How strongly is ¹³²Xe–²⁰Ne bound?

Let ρ = r/(4.2 Å) > 0 be the scaled separation in ¹³²Xe–²⁰Ne, and u = 1/ρ. At rotational quantum number J, in cm⁻¹,

H = −B d²/dρ² + BJ(J + 1)u² + V, B = 0.05505, V = −14u⁶ − 81.3u⁸ + 40u¹⁰ + 18.9u¹².

B belongs to the reduced mass 17.36 daltons. V was fitted to counterpoise-corrected CCSD(T) energies in a diffuse triple-zeta basis from 3.5 to 7.9 Å (rms error 1% of the depth), so its coefficients are not the true long-range constants. The rounded numbers define H, whose continuum starts at 0.

Bound the lowest energy E at J = 0, and find the highest J at which H has a negative eigenvalue. All claims are about this model, not about experiment.

Bounds, including the tabulated min U and any figure marked "at least" or "at most", are rounded outwards (lower ones down, upper ones up). The percentages below come from the printed numbers.

V is lowest at u = 1.0549 (r = 3.982 Å), so E ≥ −39.816. The harmonic quantum there is 20.16. For any W(u), H = B(−d/dρ + W)(d/dρ + W) + U at J = 0, with U = V − 0.05505(W² + u² dW/du), so E ≥ min U. The wall 18.9u¹² keeps U bounded below only if W has degree at most 6, with a top coefficient of at most 18.6 in size. With a constant and one power, the bounds and their slack (the distance to the best upper bound below, −30.44100) are:

W | min U | slack/zero-point energy (9.38)
26 − 25u | −38.3 | 84%
25.8 − 24u² | −36.8 | 68%
25 − 23u³ | −35.4 | 53%
24.7 − 22u⁴ | −33.9 | 37%
24.2 − 21u⁵ | −32.5 | 22%
22.7 − 18.5u⁶ | −31.6 | 12%

The best of these has U ≈ −28.367 + 32.236u⁶ + 6.111u⁷ − 81.300u⁸ + 40.000u¹⁰ + 0.059u¹², with minima −28.37 at u = 0 and −31.51 at u = 1.03. Each row below adds the power for which the search found the highest bound (the time is for its last solution alone):

added | W | min U | slack | time
u⁵ | 23.77 − 1.4u⁵ − 18.5u⁶ | −31.11 | 7.1% | 400 ms
u⁴ | 22.51644 + 19.24652u⁴ − 23.31187u⁵ − 14.30564u⁶ | −30.4429 | 0.020% | 500 ms
u³ | 23.51541 − 14.04857u³ + 46.99082u⁴ − 42.61542u⁵ − 9.696u⁶ | −30.44125 | 0.0027% | 200 ms

From above, ρ^158 exp(−161.4ρ) has ⟨uⁿ⟩ = 322.8ⁿ(316 − n)!/316!. Its kinetic energy is 4.553 and ⟨V⟩ = −16.686 − 105.403 + 57.148 + 30.147, so E ≤ −30.24. With the same exponential, Ritz's method gives −30.4334 with ρ^157 to ρ^160, −30.44095 with ρ^155 to ρ^164 and −30.44100 with ρ^148 to ρ^177. The dissociation energy of ¹³²Xe–²⁰Ne thus lies in [30.44100, 30.44125] cm⁻¹, at least 76.4% of the well's depth. The harmonic level, min V plus half the quantum or −29.736, is too high by at least 0.70.

Rotation unbinds the pair once 0.05505J(J + 1) + U/u² ≥ 0 everywhere. With W = 0, V/u² ≥ −36.812, which rules out J ≥ 26. With W = 22.568407u + 3.029934u² − 14.507988u³ + 32.14105u⁴ − 31.389512u⁵ − 12.0717395u⁶,

U/u² ≈ −29.2812 − 7.8623u + 37.9398u² − 82.1011u³ + 50.3269u⁴ + 95.7942u⁵ − 184.2816u⁶ + 91.7965u⁷ + 28.4778u⁸ − 41.7198u⁹ + 10.8777u¹⁰ ≥ −30.0332,

and 0.05505·23·24 = 30.3876 rules out J ≥ 23. At J = 22, 60 powers of ρ give an energy of at most −2.12. So the last bound rotational level of ¹³²Xe–²⁰Ne has J = 22.

Gaps and ratios use the printed bounds unless stated. Intermediate decimals and uncertified values are each rounded from full precision, but the harmonic level uses the printed min V and quantum. The final lower bound is that of the W with 5 adjustable terms.